Bounding an observable with 2-RDM conditions: 8 electrons in 6 orbitals of the anion [NH-]O with its N–O bond stretched to 2.40 Å

The anion H₂NO⁻ (SMILES [NH-]O), with its N–O bond stretched from 1.51 to 2.40 Å. Bond lengths in Å: N–H3 1.05. We keep 8 electrons in 6 atom-centred combinations of RHF/6-31G orbitals, and freeze the other 10. They are 1 = s(O), 2 = p(O), 3 = sp(N→H3), 4 = s(H3), 5 = p′(O), 6 = p(N).

H = Σ h_pq E_pq + ½ Σ (pq|rs)(E_pq E_rs − δ_qr E_ps), where E_pq = a_p†a_q + b_p†b_q, and a and b annihilate up and down electrons. Our bounds are for this finite model, defined by these rounded integrals, with h_pq = h_qp, (pq|rs) = (qp|rs) = (rs|pq) and all others zero. Repulsion integrals under 2 were replaced by their mean field. All energies are in millihartree.
h11 = −4343, h22 = −3764, h33 = −2344, h44 = −1894, h55 = −3757, h66 = −2218, h12 = 52, h13 = 2, h14 = −12, h15 = 7, h16 = −34, h23 = 1, h24 = 4, h25 = −3, h34 = −440, h35 = 2, h36 = −92, h45 = 2, h46 = −36, h56 = 4
(11|11) = 836, (11|22) = 711, (11|33) = 222, (11|44) = 189, (11|55) = 714, (11|66) = 245, (22|22) = 737, (22|33) = 225, (22|44) = 187, (22|55) = 667, (22|66) = 249, (33|33) = 917, (33|44) = 501, (33|55) = 211, (33|66) = 706, (44|44) = 787, (44|55) = 182, (44|66) = 392, (55|55) = 743, (55|66) = 231, (66|66) = 721
(12|12) = 124, (15|15) = 125, (25|25) = 37, (26|26) = 4, (34|34) = 15, (36|36) = 66, (46|46) = 5
(11|12) = −2, (11|13) = 2, (11|16) = −3, (11|24) = 2, (11|26) = 10, (11|36) = 13, (11|46) = 9, (22|12) = 2, (22|14) = 2, (22|16) = 2, (22|24) = 2, (22|26) = 10, (22|36) = 13, (22|46) = 9, (33|12) = −30, (33|13) = −2, (33|14) = −3, (33|15) = −2, (33|16) = −14, (33|26) = 18, (33|34) = −2, (33|35) = 5, (33|36) = 3, (33|46) = 2, (44|12) = −19, (44|14) = −7, (44|15) = −8, (44|16) = −4, (44|24) = 5, (44|25) = 3, (44|26) = 3, (44|34) = 32, (44|35) = 2, (44|45) = 2, (44|46) = −7, (44|56) = −2, (55|14) = 2, (55|15) = 2, (55|24) = 2, (55|26) = 10, (55|36) = 11, (55|46) = 8, (66|12) = −36, (66|14) = −2, (66|16) = −13, (66|26) = 14, (66|34) = −15, (66|35) = 3, (66|36) = 7, (66|46) = 5
(12|16) = 3, (12|26) = 6, (12|36) = −3, (12|46) = −2, (13|36) = −2, (15|36) = −2, (15|56) = 2, (16|26) = −2, (23|36) = 4, (26|34) = −2, (26|36) = −2, (36|46) = 3

We want two-sided bounds on A = E45, the bond order between p′(O) and s(H3), in the lowest singlet. Which conditions matter for it? The variational 2-RDM (two-electron reduced density matrix) lower bound, or bootstrap, is a semidefinite program. Its unknowns are the one- and two-body moments (expectation values), and it minimizes ⟨H⟩ under conditions that the true state meets. The moments that it finds, the minimizer, need not be those of any state. They can be taken real, and averaged over spin rotations. We start with the sum rules ⟨N⟩ = 8, ⟨E_pq N⟩ = 8⟨E_pq⟩ and ⟨S²⟩ = 0, and with ⟨O†O⟩ ≥ 0 for every O that removes two electrons (the P condition), adds two (Q) or moves one (G). To bound A, we minimize ⟨A⟩ or ⟨−A⟩ instead, with the ceiling ⟨H⟩ ≤ −15701.09, which is just above the energy of the trial state. At each step we try further conditions, going on to larger ones, up to a limit, if none gains much. We shortlist them by their results, and from that list keep the cheapest that narrows the range at least three quarters as much as the best. Tables also give the gain in the energy bound.

For orbital 1, say, α1 = a1†a1, β1 = b1†b1, α1′ = 1 − α1, n1 = E11, m1 = 2 − n1, q1 = n1 − 1, S1 is its spin, and s1 projects on single occupation. A configuration lists the number of electrons in each orbital. We compare with a trial state, here the lowest singlet eigenvector, at −15701.099. Its main configurations, with their weights rounded down, are 221120 36.2%, 211121 20.9%, 222020 18.6%, 220220 7.5%, 212021 7.5%, 210221 6.5%. Numbers are computed in floating point unless they are called proved. Proved bounds are rounded outwards. Unproved energies and gains can be off by 1 in their last digit, as we round them so that they add up. Working uses the printed numbers, an expectation value given without working uses the unrounded moments, and a 0 may be a small number rounded.

The trial state has ⟨A⟩ = 0.0078. Adding λA to H, made Hermitian, would change its energy by λ⟨A⟩ − ½χλ² to second order, with χ = 0.814 per hartree. So actual states with a small extra energy g can shift ⟨A⟩ by about √(2χg). P, Q and G bound the energy by −15702.729, which is g = 1.639 below the ceiling, and that suggests a range of ±0.0517. Diagonalizing H + λA for all λ shows that actual singlet states within that g shift it by −0.0517 and +0.0516 at most.

Step 1. The range is −0.0429 to 0.0583, a width of 0.1012. We always look at the end that is further from the trial state's value. Here that is the lower end, the minimizer of ⟨A⟩. We show a few of the moments, rounded, in units of 10⁻⁴. We mostly pick ones that differ a lot from the trial state's, or that A or a test below depends on.
moment | meaning | trial state | minimizer
s3 | sp(N→H3) singly occupied | 5861 | 5896
S2·S4 | spin correlation of p(O) and s(H3) | 90 | 143
S3·S6 | spin correlation of sp(N→H3) and p(N) | 93 | 153
E35 | an electron from p′(O) to sp(N→H3) | −74 | 358
E45 | an electron from p′(O) to s(H3) | 78 | −429
E63² | a pair from sp(N→H3) to p(N) | −236 | −284
E45n4 | an electron from p′(O) to s(H3), times electrons in s(H3) | 26 | −227
Against the trial state, the minimizer changes the terms of H that move no electrons by −2.03. Among the others, it saves most on moving a pair from sp(N→H3) to p(N) (−0.32), then an electron from p′(O) to s(H3) (−0.30), then an electron from p(O) to p(N) (−0.28).

In the first two steps we search separately for broken equations ⟨[H, E_pq]⟩ = 0, and may reserve a numbered test for one of them, even if other kinds of test promise more. To find the other numbered tests, we scan thousands of simple inequalities at the minimizer, and pick a few that it breaks, favouring short ones with a large estimated gain. For contrast, we sometimes add one that it meets.

(1) An eigenstate's energy doesn't change to first order when p′(O) is rotated into s(H3), so ⟨[H, E45]⟩ = 0. We write out the commutator's largest terms, with the moments as plain numbers, and add the others last.
⟨[H, E45]⟩ = ⟨−408 E35 + 605 E45n4 − 256 E45 − 9 E43 + 290 E45q3 + 480 E45m2 + 5 E43m3 + …⟩ = −408(0.0358) + 605(−0.0227) − 256(−0.0429) − 9(0.9658) + 290(−0.0204) + 480(−0.0087) + 5(0.4073) + (−1.66) ≈ −35.77, which is impossible.

Erdahl's T1 condition is ⟨O†O + OO†⟩ ≥ 0 for any sum O of products of three annihilators. The three-body terms cancel.
(2) This tests the amplitude for moving two electrons from sp(N→H3) and s(H3) to p(N) with the T1 operators u = a3b3a4, v = a3b3a5 and w = a3a6b6, writing (u,v) for ⟨u†v + vu†⟩.
(u,u) = ⟨α3β3α4 + α3′β3′α4′⟩ = ⟨1 − α3 − β3 − α4 + α3β3 + α3α4 + β3α4⟩ = 7
(v,v) = ⟨α3β3α5 + α3′β3′α5′⟩ = ⟨α5′ + α3β3 − α3α5′ − β3α5′⟩ = 2668
(w,w) = ⟨α3α6β6 + α3′α6′β6′⟩ = ⟨1 − α3 − α6 − β6 + α3α6 + α3β6 + α6β6⟩ = 2541
(u,v) = ⟨−a4†a5 + a4†a5α3 + a4†a5β3⟩ = −102
(u,w) = ⟨−a6†b6†b3a4⟩ = 148
(v,w) = ⟨−a6†b6†b3a5⟩ = 7
For O = 20u + v − w, (O,O) = 400(7) + 2668 + 2541 + 40(−102) − 40(148) − 2(7) = −2005, which is impossible. The trial state gives 4942.

T2 is like T1, but for products of a creator followed by two annihilators. T2′ extends T2 by letting each of its two squares add its own single annihilators, on any of the same orbitals, to O. Braces limit O to some orbitals. Three sets in braces give the orbitals for each of O's three factors. Doublet or quartet limits O to that spin. A triangle inequality says that the probabilities of an occupation pattern on three spin orbitals and of its opposite have a nonnegative sum. The Brillouin conditions are ⟨[H, E_pq]⟩ = 0, which holds in any eigenstate. The stability condition is ⟨[O†, [H, O]]⟩ ≥ 0 for every combination O of the E_pq, which keeps N and S and so can't lower the energy.
A condition's cost is its number of Lagrange multipliers: one for an equation or inequality, and r(r + 1)/2 for each spin block with r rows, which makes 2034 for P, Q and G.
To search for good orbitals for a type of condition, we estimate the gains of many choices for the end that we look at, solve with up to three of the most promising, and list the best for that end. Other candidates may just take the orbitals of a numbered test. In all we solve with 18 conditions, and list 10.
condition | cost | energy gain | least ⟨A⟩ | greatest ⟨A⟩ | width
(2) alone | 1 | 0.000 | −0.0413 | 0.0583 | 0.0996
(1) alone | 1 | 0.000 | −0.0107 | 0.0267 | 0.0374
(2) with any coefficients | 6 | 0.195 | −0.0407 | 0.0559 | 0.0966
Brillouin conditions | 15 | 0.000 | −0.0103 | 0.0261 | 0.0364
quartet T1 on {1,2,3,4,5} | 55 | 0.000 | −0.0429 | 0.0583 | 0.1012
T2′ on {3,4} | 81 | 0.016 | −0.0428 | 0.0581 | 0.1009
T2 on {3,4,5}†{6}{3,4,6} | 141 | 0.327 | −0.0380 | 0.0534 | 0.0914
all triangle inequalities | 440 | 0.008 | −0.0429 | 0.0583 | 0.1012
doublet T2 on {2,3,4,6}†{3,4}{3,4,6} | 528 | 1.111 | −0.0255 | 0.0460 | 0.0715
stability condition | 666 | 0.000 | −0.0336 | 0.0520 | 0.0856
The Brillouin conditions close 0% of the energy gap, but 64% of the range. We keep (1) alone.

Step 2. We look at the upper end, the minimizer of ⟨−A⟩. The unit is now 10⁻⁵.
moment | meaning | trial state | minimizer
m5 | holes in p′(O) | 47 | 594
m2n6 | holes in p(O) times electrons in p(N) | 36321 | 36911
S3·S6 | spin correlation of sp(N→H3) and p(N) | 932 | 1523
E45 | an electron from p′(O) to s(H3) | 783 | 2670
E63² | a pair from sp(N→H3) to p(N) | −2357 | −3032

(3) The spin of s(H3) can couple to sp(N→H3) only while that holds one electron, and S3·S4 is −¾ in a singlet and ¼ in a triplet. So S3·S4 ≥ −¾ s3.
⟨¾ s3 + S3·S4⟩ = ¾(58741) + (−44015) ≈ 41, so it holds. The trial state gives 69.

(4) X = α1′ + α2′ + β2′ + α5′ + β5′ − α6 takes integer values, so X(X − 1) ≥ 0.
⟨½X(X − 1)⟩ = ⟨α6 + α1′α2′ + α1′β2′ + α1′α5′ + α1′β5′ − α1′α6 + α2′β2′ + α2′α5′ + β2′α5′ + α2′β5′ + β2′β5′ − α2′α6 − β2′α6 + α5′β5′ − α5′α6 − β5′α6⟩ = 19354 + 1 + 61 + 0 + 0 − 1037 + 243 + 7 + 8 + 8 + 7 − 18099 − 357 + 1 − 218 − 28 = −49, which is impossible. The trial state gives 81.

(5) This tests the amplitude for moving an electron from sp(N→H3) to s(H3) with the T1 operators u = a3a4b6, v = b3a4a6 and w = a4b4a6.
(u,u) = ⟨α3α4β6 + α3′α4′β6′⟩ = ⟨1 − α3 − α4 − β6 + α3α4 + α3β6 + α4β6⟩ = −35, which is already impossible
(v,v) = ⟨β3α4α6 + β3′α4′α6′⟩ = ⟨1 − β3 − α4 − α6 + β3α4 + β3α6 + α4α6⟩ = 28336
(w,w) = ⟨α4β4α6 + α4′β4′α6′⟩ = ⟨1 − α4 − β4 − α6 + α4β4 + α4α6 + β4α6⟩ = 26369
(u,v) = ⟨−a3†b6†b3a6⟩ = 1015
(u,w) = ⟨a6†b4†b6a3⟩ = 32
(v,w) = ⟨b4†b3 − b4†b3α4 − b4†b3α6⟩ = 18584
For O = 17u − v + w, (O,O) = 289(−35) + 28336 + 26369 − 34(1015) + 34(32) − 2(18584) = −26000, which is impossible. The trial state gives 9776.

We solve with 13 conditions, and list 8.
condition | cost | energy gain | least ⟨A⟩ | greatest ⟨A⟩ | width
(4) alone | 1 | 0.004 | −0.0106 | 0.0264 | 0.0370
(3) alone | 1 | 0.000 | −0.0107 | 0.0267 | 0.0374
(5) with any coefficients | 6 | 0.266 | −0.0098 | 0.0253 | 0.0351
Brillouin conditions | 15 | 0.000 | −0.0103 | 0.0261 | 0.0364
T2′ on {3,4,6} | 606 | 1.094 | −0.0048 | 0.0206 | 0.0254
doublet T1 on {2,6}{4,5,6}{1,3,4,6} | 630 | 1.044 | −0.0035 | 0.0192 | 0.0227
T2 on {2,3,4,6}†{2,3}{4,6} | 664 | 1.017 | −0.0046 | 0.0202 | 0.0248
stability condition | 666 | 0.000 | −0.0104 | 0.0267 | 0.0371
The Brillouin conditions close 0% of the energy gap, and 3% of the range. We keep T2′ on {3,4,6}.

Step 3. We look at the upper end, the minimizer of ⟨−A⟩. The unit is now 10⁻⁴.
moment | meaning | trial state | minimizer
S2·S4 | spin correlation of p(O) and s(H3) | 90 | 144
S4·S6 | spin correlation of s(H3) and p(N) | −100 | −158
E35 | an electron from p′(O) to sp(N→H3) | −74 | −165
E45 | an electron from p′(O) to s(H3) | 78 | 206
E63 | an electron from sp(N→H3) to p(N) | −52 | −16

We solve with 9 conditions, and list 6.
condition | cost | energy gain | least ⟨A⟩ | greatest ⟨A⟩ | width
Brillouin conditions | 15 | 0.044 | −0.0044 | 0.0203 | 0.0247
T2 on {3,4}†{2,6}{3,4} | 172 | 0.138 | −0.0030 | 0.0195 | 0.0225
T2′ on {3,4,5}†{2}{3,4} | 231 | 0.014 | −0.0044 | 0.0204 | 0.0248
stability condition | 666 | 0.000 | −0.0047 | 0.0206 | 0.0253
T1 on {2,3,4,5,6} | 875 | 0.317 | 0.0008 | 0.0149 | 0.0141
quartet T2 on {1,2,3,4}†{1,2,4}{2,3,5,6} | 990 | 0.281 | −0.0005 | 0.0164 | 0.0169
We keep T1 on {2,3,4,5,6}.

For comparison, we add whole conditions to P, Q and G in place of ours.
condition | cost | energy gap | width | width with the Brillouin conditions too
all of T1 | 2695 | 0.155 | 0.0327 | 0.0114
all of T2′ | 30201 | 0.001 | 0.0081 | 0.0028

For the conditions that we kept, the Lagrange multipliers write A and −A as constants plus terms with nonnegative expectation values (sum-of-squares certificates, too long to print). Rounding them and the trial state, checking in exact arithmetic and rounding the result outwards proves 0.0008 ≤ ⟨A⟩ ≤ 0.0149.